Inner projections for two electrons on a 4-sphere

Two electrons on the surface of a 4-sphere in ℝ⁵ have H = −½(∇₁² + ∇₂²) + V, with V = 20/r along the chord r, for unit radius. For a radius of 20 bohr the energy is E/400 hartree. E is the lowest level of symmetry ¹P°, whose states are functions of r times z₁ + z₂.

Bounds are rounded outwards (lower ones down, upper ones up). Gaps come from the printed numbers.

Write the state as f(r) times the free state with orbital momenta 0 and 1. On f, H = 2 + K + V, and means ⟨…⟩ have the weight r³(4 − r²)² on [0, 2]. Here Krᵏ = ¼k(k + 8) rᵏ − k(k + 2) rᵏ⁻², so Kr = −3/r + (9/4)r, Kr² = −8 + 5r² and Kr³ = −15r + (33/4)r³. Its levels are 0, 5, 12, 21, 32, … ⟨Krᵏ⟩ = 0 and ⟨r⟩ = 128/105 give ⟨r⁻¹⟩ = 32/35, ⟨r²⟩ = 8/5, ⟨r³⟩ = 512/231, ⟨r⁴⟩ = 16/5, ⟨r⁵⟩ = 2048/429, ⟨r⁶⟩ = 256/35 and ⟨r⁷⟩ = 8192/715.

Schwarz's inequality gives V ≥ |g⟩⟨g|/⟨g²/V⟩ for any g. Choosing g = (K − ε)f makes this weaker repulsion solvable: it lifts as many of K's levels above ε as the quadratic form G = ⟨fg⟩ + ⟨g²/V⟩ has negative directions. Try f = 1 + (20/3)r, with Kf = −20/r + 15r and 1/V = r/20:
⟨f²⟩ = ⟨1 + (40/3)r + (400/9)r²⟩ = 1 + 1024/63 + 640/9 = 5567/63
⟨f Kf⟩ = ⟨−20/r − 400/3 + 15r + 100r²⟩ = −128/7 − 400/3 + 128/7 + 160 = 80/3
⟨rf²⟩ = ⟨r + (40/3)r² + (400/9)r³⟩ = 128/105 + 64/3 + 204800/2079 = 179776/1485
⟨rf Kf⟩ = ⟨−20 − (400/3)r + 15r² + 100r³⟩ = −20 − 10240/63 + 24 + 51200/231 = 43732/693
⟨r(Kf)²⟩ = ⟨400/r − 600r + 225r³⟩ = 2560/7 − 5120/7 + 38400/77 = 10240/77.
So G ≈ 33.316 − 94.676ε + 6.0531ε², negative from 0.360 to 15.281. K's next level is 5, so this proves only E − 2 ≥ 5. This f has the exact cusp, so (K + V)f = 400/3 + 15r, with mean 15.78923 and variance 11.1. Temple's bound would need a mean below the free level 5.

At ε = 14.723, three levels must be lifted:
f = 1 + 0.87r − 1.9r² + 0.54r³
g = −2.61/r + 0.477 − 18.95151r + 18.4737r² − 3.49542r³
⟨fg⟩ ≈ −2.280
⟨g²/V⟩ ≈ 1.134;
f = 1 + 2.6r − 6.9r² + 3.1r³
g = −7.8/r + 40.477 − 78.9298r + 67.0887r² − 20.0663r³
⟨fg⟩ ≈ −0.8517
⟨g²/V⟩ ≈ 0.2551;
f = 1 − 22r + 23r² − 33r³
g = 66/r − 198.723 + 769.406r − 223.629r² + 213.609r³
⟨fg⟩ ≈ ⟨66/r − 1650.723 + 6659.312r − 23899.19r² + 29387.644r³ − 35233.263r⁴ + 12292.764r⁵ − 7049.097r⁶⟩ ≈ −72196.03
⟨g²/V⟩ ≈ ⟨217.8/r − 1311.5718 + 7052.6211r − 16765.818r² + 35453.122r³ − 21451.052r⁴ + 18935.701r⁵ − 4776.9167r⁶ + 2281.4402r⁷⟩ ≈ 72192.96.
G ≈ [[−1.146, 0.0106, 0.318], [0.0106, −0.5966, −0.0430], [0.318, −0.0430, −3.07]] is negative definite, so E − 2 ≥ 14.723. Bazley's projection on 1, 2, 4, 8 and 16 of K's eigenfunctions gives 5.000, 12.000, 14.7237177, 14.7237192 and 14.72372103.

Building f from the first n of 1, r, r², …, with Rayleigh–Ritz in the same, encloses E − 2. Gaps are relative to V's shift of this level, about 14.7.
n | lower | upper | gap | time
2 | 11.99 | 15.14 | 21% | 10 ms
3 | 11.99 | 14.75 | 19% | 10 ms
4 | 14.72354 | 14.72401 | 0.0032% | 20 ms
6 | 14.72372155277 | 14.72372155300 | 1.6×10⁻⁹% | 20 ms
So 16.72372155277 ≤ E ≤ 16.72372155300.